15 free fermions in a decomino

A B · C
D E F G
H I J ·

A to J are unit squares. Spinless fermions fill the lowest 15 levels λₙ of the continuum −∇² in their union, which has hard walls. Bound each level and the total energy. Is Weyl's two-term formula a bound?

Bounds are rounded outwards (lower ones down, upper ones up). Gaps and percentages come from the printed numbers.

With area 10, the Li–Yau bound on the sum is 2π×15²/10 ≥ 141.3. Cutting the region into rectangles, and freeing each side that isn't entirely wall, lowers every level. A rectangle's levels are π² times the sum of (half-waves/length)² along x and y:

piece | size | hard on | levels/π²
ABDEHI | 2×3 | left, bottom, top | (1/4)² + (1/3)² = 25/144; (1/4)² + (2/3)² = 73/144; (3/4)² + (1/3)² = 97/144; (3/4)² + (2/3)² = 145/144; (1/4)² + 1 = 17/16; (3/4)² + 1 = 25/16; (5/4)² + (1/3)² = 241/144; (1/4)² + (4/3)² = 265/144; (5/4)² + (2/3)² = 289/144; too high: (3/4)² + (4/3)² = 337/144
CG | 1×2 | right, bottom, top | (1/2)² + (1/2)² = 1/2; (1/2)² + 1 = 5/4; too high: (1/2)² + (3/2)² = 5/2
FJ | 1×2 | bottom, top | 0 + (1/2)² = 1/4; 0 + 1 = 1; 1 + (1/2)² = 5/4; 1 + 1 = 2; too high: 0 + (3/2)² = 9/4

Hard partitions raise every level:

piece | size | levels/π²
AB | 2×1 | (1/2)² + 1 = 5/4; 1 + 1 = 2; too high: (3/2)² + 1 = 13/4
CG | 1×2 | 1 + (1/2)² = 5/4; 1 + 1 = 2; too high: 1 + (3/2)² = 13/4
DEFHIJ | 3×2 | (1/3)² + (1/2)² = 13/36; (2/3)² + (1/2)² = 25/36; (1/3)² + 1 = 10/9; 1 + (1/2)² = 5/4; (2/3)² + 1 = 13/9; 1 + 1 = 2; (4/3)² + (1/2)² = 73/36; (1/3)² + (3/2)² = 85/36; (2/3)² + (3/2)² = 97/36; (4/3)² + 1 = 25/9; (5/3)² + (1/2)² = 109/36; too high: 1 + (3/2)² = 13/4

Crouzeix–Raviart levels μₙ on triangles of diameter at most h give 1/λₙ ≤ 1/μₙ + (0.1893h)² (Liu). This proves λ₂₁ ≥ 34.5, which lets the Lehmann–Goerisch method turn 20 piecewise polynomial Ritz functions into lower bounds. Level by level, there are four lower bounds and two upper ones:

n | ≥ cut | ≥ enclosing 4×3 box | ≥ Liu | ≥ Lehmann | ≤ Ritz | ≤ partitioned
1 | 1.71 | 1.71 | 2.67 | 2.6964 | 2.6965 | 3.57
2 | 2.46 | 3.56 | 5.39 | 5.4340 | 5.4341 | 6.86
3 | 4.93 | 5.00 | 6.88 | 6.9588 | 6.9589 | 10.97
4 | 5.00 | 6.64 | 9.23 | 9.3957 | 9.3959 | 12.34
5 | 6.64 | 6.85 | 10.49 | 10.6123 | 10.6124 | 12.34
6 | 9.86 | 9.93 | 11.58 | 11.7180 | 11.7181 | 12.34
7 | 9.93 | 10.48 | 12.87 | 13.0522 | 13.0523 | 14.26
8 | 10.48 | 10.96 | 14.75 | 14.9603 | 14.9605 | 19.74
9 | 12.33 | 12.33 | 16.29 | 16.5675 | 16.5677 | 19.74
10 | 12.33 | 14.25 | 19.16 | 19.5111 | 19.5118 | 19.74
11 | 15.42 | 15.42 | 19.33 | 19.6489 | 19.6496 | 20.02
12 | 16.51 | 16.51 | 19.35 | 19.7392 | 19.7393 | 23.31
13 | 18.16 | 18.16 | 23.17 | 23.7054 | 23.7073 | 26.60
14 | 19.73 | 19.73 | 23.87 | 24.4103 | 24.4120 | 27.42
15 | 19.80 | 19.80 | 25.47 | 26.0694 | 26.0733 | 29.89

Below, bracketing sums the cut and partitioned columns, and the finer Liu row and the last row sum theirs. The other rows are separate runs. Rows with a polynomial degree use Lehmann–Goerisch and Ritz, on meshes that are plain or graded towards the re-entrant corners. Liu's totals are compared with the last upper bound.

method | size | total ≥ | total ≤ | gap/upper | time
bracketing | 3 and 3 pieces | 165 | 260 | 37% | –
Liu, h = 0.50 | 224 edges | 176.3 | – | 21% | 40 ms
Liu, h = 0.13 | 3776 edges | 220.5 | – | 1.8% | 0.5 s
degree 2 | 65 functions | no bound, as Ritz value 20 is 41.07 | 250.5 | – | 5 ms
degree 3 | 157 functions | 214 | 227 | 5.7% | 20 ms
degree 3, graded | 463 functions | 221.3 | 225.6 | 1.9% | 40 ms
degree 5, graded | 2201 functions | 224.479 | 224.490 | 0.0049% | 0.1 s

With perimeter 16, Weyl's (10λ − 16√λ)/(4π) = n − 1/2 gives 3.71, 5.71, 7.53, 9.27, 10.9, 12.6, 14.2, 15.8, 17.3, 18.9, 20.4, 21.9, 23.5, 25.0, 26.4. It is over 0.6% too high for n = 1, 2, 3, 5, 6, 7, 8, 9, 11, 12, 14 and 15 and over 0.6% too low for n = 4, 10 and 13, so it bounds the levels from neither side. Its total is 233.